Bounds on ground-state correlations in the spinless t–V model on a chain with four-rings, hexagons and six sites per cell at n = 1/4

Spinless fermions move on an infinite one-dimensional lattice with sites A, B, C, D, E and F in each cell. Each cell's bonds, with the far end's cell offset in brackets, are of three types:
  α: A–D, A–E, C–D, C–E
  β: C–F, B–A(1)
  γ: D–D(1), E–E(1)
Coordination numbers are 3 for A and C, 1 for B and F, and 4 for D and E.

  H = Σ_bonds [−t T_ij + V n_i n_j],

with T_ij = c†_i c_j + h.c. and n_i = c†_i c_i. Here t = 1 and V = 1. There are n = 1/4 fermions per site, or 3/2 per cell, and e is the ground-state energy per site. What can be proved about ⟨n(C0) n(F0)⟩ and ⟨n(B0)⟩ and about other local means, in any ground state averaged over the translations and point symmetries of H? Sites are named by position, so B1 is site B of cell 1.

Bounds and proved ranges are rounded outwards (lower ends down, upper ends up). Percentages and ratios come from the printed numbers.

The state's expectation values (moments) have the given density, and obey four more kinds of constraint. Minimizing and maximizing a mean over all symmetric moments that do so is a semidefinite program, whose dual certifies the range.

Positivity: ⟨O†O⟩ ≥ 0 for every O on one bond, and for all linear combinations of the following. Operators are taken from windows: those of radius 0 to 4, counted in bonds, around the site D0 hold 1, 5, 14, 26 and 38 sites. The largest supplies c_i. That of radius 3 supplies n_i; c†_i c_j; c_i c_j; ñ_i c_j. Here a pair i, j is a bond; ñ_i = n_i − ½. Adjoints are included. These involve 621 moments and give e ≥ −0.4749.

Energy: a ground state lies below every trial state. Uncorrelated sites, filled at random, have energy 1/12. A Hartree–Fock state with about equal densities on equivalent sites gives e ≤ −0.4527. Matrix-product states of bond dimension 16, 40 and 100 give e ≤ −0.4513, −0.4579 and −0.4580. So the moments' energy is held below −0.4580.

Stationarity: ⟨[H, O]⟩ = 0 for every number-conserving O. A search among O of low degree gave 19 independent equations with no new moments, raising the bound to −0.4745. Examples follow.
O = c†_i c_j − h.c., with i = D1, j = A1, gives after merging equivalent terms
  −2⟨n(A1)⟩ + 2⟨n(D1)⟩ − ⟨T(A1,C1)⟩ + ⟨T(D1,E1)⟩ − 2⟨T(A1,D2)⟩ + ⟨T(B0,D1)⟩ + ⟨n(A1) T(C1,D1)⟩ − ⟨n(D1) T(A1,E1)⟩ + 2⟨n(D2) T(A1,D1)⟩ − ⟨n(B0) T(A1,D1)⟩ = 0.
From the best trial state's unrounded means these terms are about −0.59554, 0.57792, −0.35728, 0.13269, −0.09376, 0.20301, 0.04044, −0.08371, 0.19360 and −0.01652, with sum 0.00085. Without stationarity, the moments found at the lowest and highest ⟨n(C0) n(F0)⟩ make it 0.08 and −0.10.
O = c†_i c_j − h.c., with i = F0, j = C0, gives after merging equivalent terms
  −2⟨n(C0)⟩ + 2⟨n(F0)⟩ + 2⟨T(D0,F0)⟩ − 2⟨n(D0) T(C0,F0)⟩ = 0.
From the best trial state's unrounded means these terms are about −0.60, 0.33, 0.41 and −0.14, which cancel to two decimals. Without stationarity, the moments found at the lowest and highest ⟨n(C0) n(F0)⟩ make it −0.01 and 0.04.

Stability: the state is a ground state of H − μN for some chemical potential μ, so ⟨O†[H − μN, O]⟩ ≥ 0. This is imposed for linear combinations of one-site operators from the window of radius 3. Since μ is unknown, they have to conserve N. For Hermitian O it is the sum rule ⟨[O, [H, O]]⟩ ≥ 0:
  O = n(C0) gives 2⟨T(C0,D0)⟩ + ⟨T(C0,F0)⟩ ≥ 0.

The table has the proved ranges as constraints are added, and then as some are weakened again.
constraints | ⟨n(C0) n(F0)⟩ | ⟨n(B0)⟩ | seconds
single bonds and energy | 0.0000 to 0.2315 | 0.000 to 0.464 | <0.1
positivity and energy | 0.0000 to 0.0321 | 0.061 to 0.270 | 3
+ stationarity | 0.0000 to 0.0258 | 0.104 to 0.209 | 4
+ stability | 0.0000 to 0.0258 | 0.104 to 0.209 | 3
all four, with the mean-field ceiling −0.4527 | 0.0000 to 0.0324 | 0.099 to 0.219 | 3
no energy ceiling | 0.0000 to 0.3355 | 0.006 to 0.572 | 3
no energy ceiling and no stability | 0.0000 to 0.3357 | 0.003 to 0.573 | 2
For ⟨n(C0) n(F0)⟩, stationarity narrows the range by 20%. With no ceiling it is 13 times as wide. For ⟨n(B0)⟩, stationarity narrows the range by 50%. With no ceiling it is 5.4 times as wide.

With all constraints, the proved ranges are these, beside uncertified values.
mean | bonds apart | proved range | best trial state | mean field
⟨n(B0)⟩ | 0 | 0.104 to 0.209 | 0.163 | 0.173
⟨n(D0)⟩ | 0 | 0.189 to 0.383 | 0.289 | 0.275
⟨n(A0)⟩ | 0 | 0.249 to 0.371 | 0.298 | 0.302
⟨T(A0,D0)⟩ | 1 | 0.323 to 0.411 | 0.385 | 0.387
⟨T(D0,D1)⟩ | 1 | 0.128 to 0.435 | 0.321 | 0.308
⟨T(C0,F0)⟩ | 1 | 0.300 to 0.507 | 0.410 | 0.426
⟨T(A0,C0)⟩ | 2 | 0.081 to 0.436 | 0.357 | 0.355
⟨T(A0,D1)⟩ | 2 | 0.013 to 0.099 | 0.047 | 0.048
⟨T(D0,D2)⟩ | 2 | −0.047 to 0.229 | 0.161 | 0.164
⟨T(D0,E0)⟩ | 2 | −0.045 to 0.335 | 0.133 | 0.152
⟨n(C0) n(F0)⟩ | 1 | 0.0000 to 0.0258 | 0.0038 | 0.0067
⟨n(A0) n(D0)⟩ | 1 | 0.003 to 0.053 | 0.038 | 0.046
⟨n(D0) n(D1)⟩ | 1 | 0.001 to 0.085 | 0.046 | 0.052
⟨n(D0) n(D2)⟩ | 2 | 0.000 to 0.225 | 0.077 | 0.069
⟨n(A0) n(D1)⟩ | 2 | 0.029 to 0.167 | 0.089 | 0.083
⟨n(A0) n(C0)⟩ | 2 | 0.000 to 0.206 | 0.061 | 0.060

The ranges prove, for instance, ⟨n(A0)⟩ > ⟨n(B0)⟩. They exclude none of the mean-field values. The energy itself is known to 3.0% of the 0.5413 gained over the uncorrelated sites: −0.4745 ≤ e ≤ −0.4580.